Quantum Max Cut on a graph with 7 vertices and 11 edges

On 7 qubits, hᵢⱼ = (1 − SWAPᵢⱼ)/2 projects on a singlet. Bound the top eigenvalue λ of Σ hᵢⱼ over the 11 edges 1–2, 1–4, 2–3, 2–4, 2–5, 2–6, 2–7, 3–4, 4–5, 4–6, 4–7.

Bounds are rounded outwards (lower ones down, upper ones up). Percentages come from the printed bounds, and the share of λ that the cut achieves is rounded down.

Any state's score bounds λ from below. A maximum cut, {1,3,5,6,7} | {2,4}, misses 2–4, and scores 10/2 as a product state. Singlets on the matching 2–7, 4–6 leave 1/4 on the other edges, and score 2 + 9/4 = 4.25.

From above, a star of d edges has Σh ≤ (d+1)/2, so the positive parts of 2⟨h⟩ − 1 form a fractional matching. Its dual, yᵢ + yⱼ ≥ 1 with y = 1 on {2,4} (0 elsewhere), gives λ ≤ (11 + 2)/2 = 6.5.

Squares of Hermitian operators are nonnegative, and expand by h² = h and {hᵢⱼ, hᵢₖ} = (hᵢⱼ + hᵢₖ − hⱼₖ)/2. Images are under the 240 symmetries generated by (6 7), (5 6), (3 5), (2 4) and (1 3).
  (3 − (h₁₂ + h₂₃ + h₂₅ + h₂₆ + h₂₇) − 2h₂₄)² ≤ 9 − 2(h₁₂ + h₂₃ + h₂₅ + h₂₆ + h₂₇) − 3h₂₄ − (h₁₄ + h₃₄ + h₄₅ + h₄₆ + h₄₇) (non-edges dropped), weight 1, 2 images
The weighted sum is ≥ 0, with constant 2×9 = 18. Dropping non-edges, each coefficient of −h should reach 3:
  10 edges like 1–2: 2 + 1 = 3
  2–4: 2×3 = 6
So λ ≤ 18/3 = 6.

An eigenstate of total spin 3/2 attains this, so λ = 6 exactly, and the stars are 8.3% off. At level k of a hierarchy, a semidefinite program finds the best sum of squares of degree-k polynomials in Paulis or swaps:
  Pauli level 1 (3 moments): λ ≤ 9.5001, 58% off
  swap level 1 (7 moments): λ ≤ 6.00001, <0.001% off

Total spin 7/2 scores 0. For each lower total spin S, the top eigenvalue, and its bound from swap level 1 with ⟨hS²⟩ = S(S+1)⟨h⟩ imposed:
  S = 5/2, irrep [6,1], dimension 7 − 1 = 6: 3.5; bound 3.501
  S = 3/2, irrep [5,2], dimension 21 − 7 = 14: 6; bound 6.001
  S = 1/2, irrep [4,3], dimension 35 − 21 = 14: 5; bound 5.001
Only S = 3/2 has a bound reaching λ.

By the printed squares alone, the cut achieves 5/6 ≥ 83.3% of λ.